H₄³⁺ as a rectangle: a lower bound from the local energy, built term by term

An electron moves around these fixed nuclei, with positions (x, y, z) in bohr:
  1: charge 1 at (0.7, 0.5, 0)
  2: charge 1 at (0.7, −0.5, 0)
  3: charge 1 at (−0.7, 0.5, 0)
  4: charge 1 at (−0.7, −0.5, 0)
E is the ground-state energy. In atomic units, without the constant repulsion between the nuclei, H = −∇²/2 + V, where V is the sum over the nuclei of −(charge)/(distance from the nucleus). Write Δ for ∇².
A variational calculation with many Gaussians gives E ≈ −3.0316 (computed). The task is to prove a lower bound without a basis set.

Terms that are alike share a coefficient, and are written as sums:
  Σ is over all the nuclei
  Σ_K is over the pairs (1, 2) and (3, 4), 1.0 apart
  Σ_L is over the pairs (1, 3) and (2, 4), 1.4 apart
  Σ_M is over the pairs (1, 4) and (2, 3), 1.7 apart
Inside a sum, a is the electron's distance from the first nucleus and b from the second. So |∇a| = 1 and Δa = 2/a, and c = ∇a·∇b is the cosine of the angle between the directions to the two nuclei. Also r² = x² + y² + z².

The local energy of φ = exp(−S) is
  W = Hφ/φ = V + ΔS/2 − |∇S|²/2.
For any state ψ, integration by parts gives ⟨ψ|H − W|ψ⟩ = ∫|∇ψ − ψ∇φ/φ|²/2 ≥ 0, so E ≥ inf W (Barta's inequality). Here S must be finite inside the region. It may have cusps, but no kink across a surface, which would add a delta function to W. W is concave in the coefficients of S, so optimizing them is a convex problem with one constraint for each configuration, and only a few constraints are active. Adding a multiple of f to S changes W at the rate Δf/2 − ∇S·∇f. It can raise the best bound by at most its coefficient times the sum of these rates, weighted by the active constraints' Lagrange multipliers. Limits are for ε → 0⁺. Where W diverges, the constraint is that its leading coefficient is not negative, and the rates are those of that coefficient. The rates use the printed coefficients. Multipliers and optimized values are only computed. The multipliers add up to 1, apart from those where W diverges, and negligible ones are left out. “Proved” means that W ≥ the bound was verified for all configurations by interval arithmetic on boxes, with 1/r as a coordinate far away, and with each pole bounded through its coefficient. Proved bounds are rounded down, and the gaps and their percentages come from the bounds and E as printed.

Start with S = α Σ(a), a product of orbitals on all the nuclei. W's poles at the nuclei must not be negative, so α ≥ 1. But far away all the ∇a are parallel, so |∇S|² tends to at least 16, and the best bound is only −8. S needs each cusp only near its own nucleus.

Each new term comes from a scan of simple ones, with additive constants sized from the variational calculation. Every candidate in turn is added, with all the coefficients roughly optimized, and one is picked by how close its bound comes to the computed E, with a penalty for a long formula. The other candidates shown are sampled afterwards, favouring those that gain, but leaving out any that beat it or nearly tie. Pairs of the candidates shown are tried too, though some may be skipped. A pair is kept only if it looks clearly better than those tried that include the term picked and have no tiny coefficient. The search also tries dropping a term that it added earlier, or changing any additive constant in it. These tries are reported only when they are adopted.

Round 1. About 110 candidates are tried for a term βf, including these:
  f = Σ_M(ab/(a + b)), Δf = Σ_M(2a/(b(a + b)) + 2b/(a(a + b)) + 2c/(a + b) − 2a(2 + c)/(a + b)² − 2b(2 + c)/(a + b)² + 4ab(1 + c)/(a + b)³).
  f = ln(Σ(exp(−0.8a))), for which, with m for the sum, ∇m = Σ((−0.8 exp(−0.8a))∇a), Δm = Σ((0.64 − 1.6/a) exp(−0.8a)) and Δf = Δm/m − |∇m|²/m².
  f = ln(Σ(1/(5 + a)⁴)), for which, with m for the sum, ∇m = Σ((−4/(5 + a)⁵)∇a), Δm = Σ(20/(5 + a)⁶ − 8/(a(5 + a)⁵)) and Δf = Δm/m − |∇m|²/m².
  f = Σ_M(ab/(1 + a + b)), Δf = Σ_M(2a/(b(1 + a + b)) + 2b/(a(1 + a + b)) + 2c/(1 + a + b) − 2a(2 + c)/(1 + a + b)² − 2b(2 + c)/(1 + a + b)² + 4ab(1 + c)/(1 + a + b)³).
  f = ln(2 + r²), Δf = 6/(2 + r²) − 4r²/(2 + r²)².
  f = Σ_K(1/(a + b)), Δf = Σ_K(−2/(a(a + b)²) − 2/(b(a + b)²) + 4(1 + c)/(a + b)³).
  f = Σ_L(ab/(a + b)), Δf = Σ_L(2a/(b(a + b)) + 2b/(a(a + b)) + 2c/(a + b) − 2a(2 + c)/(a + b)² − 2b(2 + c)/(a + b)² + 4ab(1 + c)/(a + b)³).
With all the coefficients optimized again:
  f | best β | bound
  Σ_M(ab/(a + b)) | 1.0 | −3.54
  ln(Σ(exp(−0.8a))) | −2.7 | −3.12
  ln(Σ(1/(5 + a)⁴)) | −3.2 | −3.21
  Σ_M(ab/(1 + a + b)) | 1.5 | −3.42
  ln(2 + r²) | no gain (meaning under about 1% of what is left to gain)
  Σ_K(1/(a + b)) | −0.46 | −5.88
  Σ_L(ab/(a + b)) | 1.2 | −3.65
Keep ln(Σ(exp(−0.8a))), so that S = α Σ(a) + β ln(Σ(exp(−0.8a))).
With β = −2.7 and α = −0.015, E ≥ −3.12 is proved, which leaves a gap of 0.088 to the computed E.
At the optimum, the active constraints are:
  (1) (0.36, 0, 0.59), 0.84 from nuclei 1 and 2: multiplier 0.69
  (2) (0.92, 0.72, 0), 0.31 from nucleus 1: multiplier 0.31

Round 2. About 110 candidates are tried for a term γf, including these:
  f = Σ_L(ab/(0.3 + a + b)), Δf = Σ_L(2a/(b(0.3 + a + b)) + 2b/(a(0.3 + a + b)) + 2c/(0.3 + a + b) − 2a(2 + c)/(0.3 + a + b)² − 2b(2 + c)/(0.3 + a + b)² + 4ab(1 + c)/(0.3 + a + b)³).
  f = Σ_M(ln(0.2 + ab)), Δf = Σ_M(2a/(b(0.2 + ab)) + 2b/(a(0.2 + ab)) + 2c/(0.2 + ab) − a²/(0.2 + ab)² − b²/(0.2 + ab)² − 2abc/(0.2 + ab)²).
  f = Σ_L(ab/(3 + a + b)), Δf = Σ_L(2a/(b(3 + a + b)) + 2b/(a(3 + a + b)) + 2c/(3 + a + b) − 2a(2 + c)/(3 + a + b)² − 2b(2 + c)/(3 + a + b)² + 4ab(1 + c)/(3 + a + b)³).
  f = √(2 + r²), Δf = 3/√(2 + r²) − r²/((2 + r²)√(2 + r²)).
  f = Σ_K(ln(a + b)), Δf = Σ_K(2/(a(a + b)) + 2/(b(a + b)) − 2(1 + c)/(a + b)²).
With all the coefficients optimized again:
  f | rates at (1), (2) | weighted sum | best γ | bound
  Σ_L(ab/(0.3 + a + b)) | −0.047, 0.027 | −0.024 | no gain
  Σ_M(ln(0.2 + ab)) | −0.65, −1.7 | −0.98 | −0.0077 | −3.111
  Σ_L(ab/(3 + a + b)) | 0.10, −0.0024 | 0.068 | 0.17 | −3.113
  √(2 + r²) | 0.38, −0.52 | 0.10 | 0.66 | −3.067
  Σ_K(ln(a + b)) | −0.21, −1.2 | −0.52 | −0.068 | −3.087
Keep √(2 + r²), so that S = α Σ(a) + β ln(Σ(exp(−0.8a))) + γ√(2 + r²).
With γ = 0.64, β = −3.2 and α = −0.2215, E ≥ −3.068 is proved, which leaves a gap of 0.036.
At the optimum, the active constraints are:
  (1) (1.1, 0.7, 0.3), 0.54 from nucleus 1: multiplier 0.59
  (2) (0.4, 0, 0), 0.58 from nuclei 1 and 2: multiplier 0.41

Round 3. About 100 candidates are tried for a term δf, including these:
  f = Σ_K(ab/(0.3 + a + b)), Δf = Σ_K(2a/(b(0.3 + a + b)) + 2b/(a(0.3 + a + b)) + 2c/(0.3 + a + b) − 2a(2 + c)/(0.3 + a + b)² − 2b(2 + c)/(0.3 + a + b)² + 4ab(1 + c)/(0.3 + a + b)³).
  f = Σ_L((a − b)⁴), Δf = Σ_L(8(a − b)³/a − 8(a − b)³/b + 24(1 − c)(a − b)²).
  f = x²/(1 + r²), Δf = 2/(1 + r²) − 14x²/(1 + r²)² + 8r²x²/(1 + r²)³.
  f = x²/√(0.2 + r²), Δf = −7x²/((0.2 + r²)√(0.2 + r²)) + 3r²x²/((0.2 + r²)²√(0.2 + r²)) + 2/√(0.2 + r²).
  f = Σ(1/(2 + a²)), Δf = Σ(8a²/(2 + a²)³ − 6/(2 + a²)²).
  f = Σ_K(ln(a² + b²)), Δf = Σ_K(12/(a² + b²) − 4a²/(a² + b²)² − 4b²/(a² + b²)² − 8abc/(a² + b²)²).
With all the coefficients optimized again:
  f | rates at (1), (2) | weighted sum | best δ | bound
  Σ_K(ab/(0.3 + a + b)) | −0.87, 0.67 | −0.24 | −0.086 | −3.051
  Σ_L((a − b)⁴) | −6.36, 8.55 | −0.25 | no gain
  x²/(1 + r²) | −0.69, 0.060 | −0.38 | −0.037 | −3.060
  x²/√(0.2 + r²) | −1.4, −0.49 | −1.0 | −0.013 | −3.057
  Σ(1/(2 + a²)) | 0.51, −1.1 | −0.15 | −0.070 | −3.059
  Σ_K(ln(a² + b²)) | −3.1, 8.2 | 1.5 | 0.014 | −3.053
Keep Σ_K(ab/(0.3 + a + b)), so that S = α Σ(a) + β ln(Σ(exp(−0.8a))) + γ√(2 + r²) + δ Σ_K(ab/(0.3 + a + b)).
With δ = −0.09, γ = 0.69, β = −3.293 and α = −0.2289, E ≥ −3.052 is proved, which leaves a gap of 0.020.
At the optimum, the active constraints are:
  (1) (0.8, 0, 1.2), 1.3 from nuclei 1 and 2: multiplier 0.35
  (2) (0.3, 0, 0), 0.64 from nuclei 1 and 2: multiplier 0.34
  (3) (0.81, 0.71, 0.22), 0.32 from nucleus 1: multiplier 0.27
  (4) (0.71, 0.65, 0), 0.15 from nucleus 1: multiplier 0.04

Round 4. About 90 candidates are tried for a term ηf, including these:
  f = Σ_M(ln(2 + ab)), Δf = Σ_M(2a/(b(2 + ab)) + 2b/(a(2 + ab)) + 2c/(2 + ab) − a²/(2 + ab)² − b²/(2 + ab)² − 2abc/(2 + ab)²).
  f = Σ_L(ln(0.2 + (a − b)²)), Δf = Σ_L(4(a − b)/(a(0.2 + (a − b)²)) − 4(a − b)/(b(0.2 + (a − b)²)) + 4(1 − c)/(0.2 + (a − b)²) + 8(a − b)²(c − 1)/(0.2 + (a − b)²)²).
  f = Σ_M((a − b)²), Δf = Σ_M(12 − 4a/b − 4b/a − 4c).
  f = ln(0.2 + r²), Δf = 6/(0.2 + r²) − 4r²/(0.2 + r²)².
  f = Σ_M(ab/(3 + a + b)), Δf = Σ_M(2a/(b(3 + a + b)) + 2b/(a(3 + a + b)) + 2c/(3 + a + b) − 2a(2 + c)/(3 + a + b)² − 2b(2 + c)/(3 + a + b)² + 4ab(1 + c)/(3 + a + b)³).
  f = ln(Σ(1/(3 + a²))), for which, with m for the sum, ∇m = Σ((−2a/(3 + a²)²)∇a), Δm = Σ(8a²/(3 + a²)³ − 6/(3 + a²)²) and Δf = Δm/m − |∇m|²/m².
The rates are left out, because not all their weighted sums are reliable.
With all the coefficients optimized again:
  f | best η | bound
  Σ_M(ln(2 + ab)) | −0.031 | −3.0496
  Σ_L(ln(0.2 + (a − b)²)) | −0.00022 | −3.0510
  Σ_M((a − b)²) | 0.018 | −3.0456
  ln(0.2 + r²) | 0.0021 | −3.0493
  Σ_M(ab/(3 + a + b)) | −0.073 | −3.0490
  ln(Σ(1/(3 + a²))) | 0.036 | −3.0511
Keep Σ_M((a − b)²), so that S = α Σ(a) + β ln(Σ(exp(−0.8a))) + γ√(2 + r²) + δ Σ_K(ab/(0.3 + a + b)) + η Σ_M((a − b)²).
With η = 0.02, δ = −0.11, γ = 0.7, β = −3.74 and α = −0.3167, E ≥ −3.0459 is proved, which leaves a gap of 0.014.
At the optimum, the active constraints are:
  (1) (0.92, 0.38, 0.64), 0.69 from nucleus 1: multiplier 0.71
  (2) (0.42, 0.39, 0), 0.30 from nucleus 1: multiplier 0.29

Round 5. About 90 candidates are tried for a term ζf, including these:
  f = x²/(1 + r²).
  f = x²/√(0.2 + r²).
  f = ln(Σ(a)), for which, with m for the sum, ∇m = Σ((1)∇a), Δm = Σ(2/a) and Δf = Δm/m − |∇m|²/m².
  f = ln(Σ(1/(3 + a²))).
  f = z²/(0.2 + r²)², Δf = 2/(0.2 + r²)² − 28z²/(0.2 + r²)³ + 24r²z²/(0.2 + r²)⁴.
  f = x²/(2 + r²)², Δf = 2/(2 + r²)² − 28x²/(2 + r²)³ + 24r²x²/(2 + r²)⁴.
With all the coefficients optimized again:
  f | rates at (1), (2) | weighted sum | best ζ | bound
  x²/(1 + r²) | −0.45, 0.30 | −0.23 | −0.034 | −3.0390
  x²/√(0.2 + r²) | −0.75, 0.47 | −0.40 | −0.019 | −3.0418
  ln(Σ(a)) | −0.602, 1.45 | −0.0069 | no gain
  ln(Σ(1/(3 + a²))) | 0.213, −0.577 | −0.016 | −0.049 | −3.0453
  z²/(0.2 + r²)² | 0.14, 3.6 | 1.1 | 0.00073 | −3.0449
  x²/(2 + r²)² | −0.097, 0.049 | −0.055 | −0.14 | −3.0413
Some of their pairs, including the one that looked best, as ζf + κg:
  f | g | best ζ, κ | bound
  ln(Σ(a)) | x²/(2 + r²)² | 0.072, −0.21 | −3.0374
  x²/(1 + r²) | x²/√(0.2 + r²) | −0.036, 0.0019 | −3.0390
  x²/(1 + r²) | ln(Σ(1/(3 + a²))) | −0.036, −0.028 | −3.0387
  ln(Σ(1/(3 + a²))) | x²/(2 + r²)² | −0.099, −0.19 | −3.0371
Keep ln(Σ(1/(3 + a²))) and x²/(2 + r²)², so that S = α Σ(a) + β ln(Σ(exp(−0.8a))) + γ√(2 + r²) + δ Σ_K(ab/(0.3 + a + b)) + η Σ_M((a − b)²) + ζ ln(Σ(1/(3 + a²))) + κx²/(2 + r²)².
With κ = −0.2, ζ = −0.1, η = 0.036, δ = −0.053, γ = 0.6, β = −3.857 and α = −0.34975, E ≥ −3.0373 is proved, which leaves a gap of 0.0057.
At the optimum, the active constraints are:
  (1) (0.21, 0.39, 0), 0.50 from nucleus 1: multiplier 0.37
  (2) (0.6, 0, 1.2), 1.3 from nuclei 1 and 2: multiplier 0.34
  (3) (1.04, 0.5, 0), 0.34 from nucleus 1: multiplier 0.29

Round 6. About 70 candidates are tried for a term νf, including these:
  f = Σ_K(ln(1 + (a − b)²)), Δf = Σ_K(4(a − b)/(a(1 + (a − b)²)) − 4(a − b)/(b(1 + (a − b)²)) + 4(1 − c)/(1 + (a − b)²) + 8(a − b)²(c − 1)/(1 + (a − b)²)²).
  f = Σ_M(1/(a + b)), Δf = Σ_M(−2/(a(a + b)²) − 2/(b(a + b)²) + 4(1 + c)/(a + b)³).
  f = Σ_K(ln(0.2 + (a − b)²)), Δf = Σ_K(4(a − b)/(a(0.2 + (a − b)²)) − 4(a − b)/(b(0.2 + (a − b)²)) + 4(1 − c)/(0.2 + (a − b)²) + 8(a − b)²(c − 1)/(0.2 + (a − b)²)²).
  f = Σ(ln(0.3 + a)), Δf = Σ(2/(a(0.3 + a)) − 1/(0.3 + a)²).
  f = z²/√(2 + r²), Δf = −7z²/((2 + r²)√(2 + r²)) + 3r²z²/((2 + r²)²√(2 + r²)) + 2/√(2 + r²).
  f = √(0.2 + r²), Δf = 3/√(0.2 + r²) − r²/((0.2 + r²)√(0.2 + r²)).
  f = Σ_L(ln(1 + ab)), Δf = Σ_L(2a/(b(1 + ab)) + 2b/(a(1 + ab)) + 2c/(1 + ab) − a²/(1 + ab)² − b²/(1 + ab)² − 2abc/(1 + ab)²).
With all the coefficients optimized again:
  f | rates at (1), (2), (3) | weighted sum | best ν | bound
  Σ_K(ln(1 + (a − b)²)) | −0.48, 0.88, −0.96 | −0.16 | −0.0013 | −3.0369
  Σ_M(1/(a + b)) | −1.1, 0.55, 0.59 | −0.049 | −0.013 | −3.0366
  Σ_K(ln(0.2 + (a − b)²)) | −4.8, 4.4, −3.6 | −1.3 | −0.000063 | −3.0370
  Σ(ln(0.3 + a)) | 2.6, −2.5, −1.0 | −0.18 | −0.0049 | −3.0363
  z²/√(2 + r²) | 0.67, −1.7, 0.55 | −0.17 | −0.012 | −3.0362
  √(0.2 + r²) | 1.74, −0.977, −0.826 | 0.072 | 0.0077 | −3.0368
  Σ_L(ln(1 + ab)) | 1.3, −2.0, 0.13 | −0.16 | −0.025 | −3.0351
Keep Σ_L(ln(1 + ab)), so that S = α Σ(a) + β ln(Σ(exp(−0.8a))) + γ√(2 + r²) + δ Σ_K(ab/(0.3 + a + b)) + η Σ_M((a − b)²) + ζ ln(Σ(1/(3 + a²))) + κx²/(2 + r²)² + ν Σ_L(ln(1 + ab)).
With ν = −0.025, κ = −0.15, ζ = 0.02, η = 0.035, δ = −0.1, γ = 0.644, β = −4.0091 and α = −0.3483, E ≥ −3.0353 is proved, which leaves a gap of 0.0037.

In all, S = −0.3483 Σ(a) − 4.0091 ln(Σ(exp(−0.8a))) + 0.644√(2 + r²) − 0.1 Σ_K(ab/(0.3 + a + b)) + 0.035 Σ_M((a − b)²) + 0.02 ln(Σ(1/(3 + a²))) − 0.15x²/(2 + r²)² − 0.025 Σ_L(ln(1 + ab))
gives E ≥ −3.0353. The gap is 0.12% of the binding energy, −E.